Extended Bose–Hubbard model on the zigzag chain at fixed chemical potential: moment bootstrap

Each site of the infinite zigzag chain (short bonds join i to i + 1, and long bonds i to i + 2) holds any number of bosons, n = b†b. A site has 2 short bonds and 2 long bonds.
H = −Σ_short (b_i†b_j + h.c.) − 0.1 Σ_long (b_i†b_j + h.c.) + Σ_short n_i n_j + 0.1 Σ_long n_i n_j + (3/2) Σ n_i(n_i − 1) − ½ Σ n_i.
Bound e, the lowest energy per site over all particle numbers.

Bounds and proved ranges are rounded outwards (lower ends down, upper ends up). Gaps come from the rounded bounds.

For a first lower bound, dropping (b_i − b_j)†(b_i − b_j) ≥ 0 and n_i n_j ≥ 0 from every bond leaves (3/2)n(n − 1) − 2.7n on each site. For n = 0, 1, 2, … this convex function starts 0, −2.7, −2.4, 0.9, so e ≥ −2.7.

Trial states give the upper bounds −0.8747 from a mean-field product with ⟨n⟩ = 0.63 and |⟨b⟩| = 0.76; −0.9979 from a product of clusters of 4 sites; −1.0438, −1.0661, −1.0694 and −1.0694 from matrix-product states of bond dimension 2, 4, 8 and 12.

The bootstrap works with the moments of a large periodic lattice's ground state, which stays a ground state when averaged over the space group, complex conjugation and the global phase. Let 1 be a neighbour of site 0 across a short bond and 2 be a neighbour across a long bond, and average over the choices. Then
e = −½⟨n⟩ + (3/2)⟨b†²b²⟩ − 2⟨b₀†b₁⟩ − 0.2⟨b₀†b₂⟩ + ⟨n₀n₁⟩ + 0.1⟨n₀n₂⟩.
Minimizing this under constraints that the ground state obeys gives a lower bound. For any operators O, the matrix ⟨O†O′⟩ is positive (positivity), and ⟨[H, O]⟩ = 0 (stationarity). As no O can lower the energy, the matrix G(O, O′) = ½⟨O†[H, O′] + O′†[H, O]⟩ is positive too (stability). For example,
G(b, b) = ½⟨n⟩ − 3⟨b†²b²⟩ + 2⟨b₀†b₁⟩ + 0.2⟨b₀†b₂⟩ − 2⟨n₀n₁⟩ − 0.2⟨n₀n₂⟩
G(b†, b†) = −1/2 + 7.7⟨n⟩ + 3⟨b†²b²⟩ − 2⟨b₀†b₁⟩ − 0.2⟨b₀†b₂⟩ + 2⟨n₀n₁⟩ + 0.2⟨n₀n₂⟩
G(n, n) = 2⟨b₀†b₁⟩ + 0.2⟨b₀†b₂⟩
G(b², b²) = −2⟨b†²b²⟩ − 6⟨b†³b³⟩ + 4⟨b₀†²b₀b₁⟩ + 0.4⟨b₀†²b₀b₂⟩ − 4⟨b₀†²b₁†b₀²b₁⟩ − 0.4⟨b₀†²b₂†b₀²b₂⟩
G(b†b², b†b²) = −(5/2)⟨b†²b²⟩ − (17/2)⟨b†³b³⟩ − 3⟨b†⁴b⁴⟩ + 4⟨b₀†²b₀b₁⟩ + 0.4⟨b₀†²b₀b₂⟩ − 2⟨b₀†²b₁†b₀²b₁⟩ − 0.2⟨b₀†²b₂†b₀²b₂⟩ + 2⟨b₀†³b₀²b₁⟩ + 0.2⟨b₀†³b₀²b₂⟩ − 2⟨b₀†³b₁†b₀³b₁⟩ − 0.2⟨b₀†³b₂†b₀³b₂⟩
G(b†², b†²) = 4 + 52.8⟨n⟩ + 38⟨b†²b²⟩ + 6⟨b†³b³⟩ − 8⟨b₀†b₁⟩ − 0.8⟨b₀†b₂⟩ + 16⟨n₀n₁⟩ + 1.6⟨n₀n₂⟩ − 4⟨b₀†²b₀b₁⟩ − 0.4⟨b₀†²b₀b₂⟩ + 4⟨b₀†²b₁†b₀²b₁⟩ + 0.4⟨b₀†²b₂†b₀²b₂⟩
G(b, b†b²) = −(5/2)⟨b†²b²⟩ − 3⟨b†³b³⟩ + 2⟨b₀†²b₀b₁⟩ + 0.2⟨b₀†²b₀b₂⟩ − 2⟨b₀†²b₁†b₀²b₁⟩ − 0.2⟨b₀†²b₂†b₀²b₂⟩

The first rung is positivity for the operators 1, b₀², b₀³, and b, b† and n on site 0 and its 4 neighbours. Later rungs add stationarity and stability, which grow with the moments in use, and these groups of operators with their adjoints (not counting any that the first rung has):
hops (8 operators): b_i†b_j, n_j on bonds at site 0
far (48 operators): b within seven steps
two-step (20 operators): b_i†b_k for two-step paths that contain site 0, other than the hops
cubics (42 operators): b_i, n_i b_i, n_i b_j, b_i†b_j² on the hops' bonds
pairs (17 operators): b_i², b_i b_j there
quartics (25 operators): b_i†²b_i², b_i†²b_i b_j, n_i n_j there
integers: ⟨O†(n₀ − m)(n₀ − m − 1)O′⟩ is positive, for m = 0…3 and O of degree 2 or less
Each dual certificate is checked in interval arithmetic. Its residual is controlled by a priori bounds ⟨b†ᵏbᵏ⟩ ≤ 1.9, 1.8, 1.9, 2.3, … for k = 1, 2, …, which follow from G(bᵏ, bᵏ) ≥ 0.

Each row keeps the earlier constraints. Where there was a choice, the first column shows the gap that each candidate would leave, and the best was taken. Gaps to −1.0694 are relative to the size of the best trial state's hopping energy, which is 1.38.
gap if added | added | moments | largest matrix | e ≥ | gap | seconds (other candidates excluded)
– | first rung | 11 | 6 | −1.6201 | 40% | 0.02
– | stationarity and stability | 29 | 6 | −1.6201 | 40% | 0.02
hops 10%, far 40%, two-step 13%, cubics 9.8%, pairs 40%, quartics 40%, integers 40% | cubics | 100 | 26 | −1.2043 | 9.8% | 0.05
hops 6.0%, far 8.9%, two-step 5.3%, pairs 8.3%, quartics 6.9%, integers 9.8% | two-step | 178 | 26 | −1.1430 | 5.3% | 0.1
hops 4.4%, far 5.0%, pairs 4.8%, quartics 3.7%, integers 5.3% | quartics | 759 | 51 | −1.1206 | 3.7% | 2
hops 3.1%, far 2.9%, pairs 3.5%, integers 3.5% | far | 2012 | 51 | −1.1101 | 2.9% | 16
hops 2.4%, pairs 2.8%, integers 2.8% | hops | 2026 | 59 | −1.1020 | 2.4% | 13
pairs 2.3%, integers 2.2% | integers | 2042 | 59 | −1.1002 | 2.2% | 15
– | pairs | 2043 | 59 | −1.0999 | 2.2% | 14
The last rung has 165 stationarity equations. Its gap is 4.1% without stability, 3.4% without two-step, 3.3% without quartics, 3.0% without cubics, 3.0% without far, 2.7% without hops, 2.3% without stationarity, 2.3% without integers and still 2.2% without pairs.

Some optimal moments of the first and last rungs follow. They are uncertified, and quantities at an optimum use their unrounded values. Extremizing a moment on the last rung, with the energy held below the best trial state's, proves a range for it. A dash marks a first-rung moment that isn't in e, or a range that wasn't calculated.
moment | first rung | last rung | proved range
⟨n⟩ | 0.90 | 0.69 | 0.60 to 0.78
⟨b†²b²⟩ | 0.00 | 0.18 | 0.11 to 0.27
⟨b₀†b₁⟩ | 0.90 | 0.64 | 0.55 to 0.72
⟨b₀†b₂⟩ | 0.900 | 0.571 | –
⟨n₀n₁⟩ | 0.720 | 0.329 | –
⟨b†³b³⟩ | – | 0.016 | –
At the last optimum, G(b, b†b²)² ≤ G(b, b) G(b†b², b†b²) reads 0.0860² ≤ 0.455 × 0.392. The density is strictly between 0 and 1, which excludes a Mott insulator of integer filling. Maximizing e under the same constraints, with no trial state, gives e ≤ −0.4651. In all, −1.0999 ≤ e ≤ −1.0694. Fitted to the last rung's moments, the operator A ≈ b₀ + 0.44n₀b₀ − 0.73 Σ_short b_j + 0.31 Σ_long b_j + 0.012n₀ Σ_short b_j − 0.092n₀ Σ_long b_j − 0.19 Σ_short n_j b_j − 0.099 Σ_long n_j b_j has ⟨A†A⟩ = 0.0032 before rounding, against 0.69 for its first term alone, so its square is a nearly tight constraint.

With stationarity, stability, cubics, two-step and quartics added, at other chemical potentials:
coefficient of Σ n | e ≥ | trial state's e | ⟨n⟩
1 | −0.306 | −0.274 | 0.27 to 0.50
1/4 | −0.656 | −0.613 | 0.41 to 0.66
−5/4 | −1.700 | −1.641 | 0.71 to 0.97
−2 | −2.391 | −2.326 | 0.86 to 1.12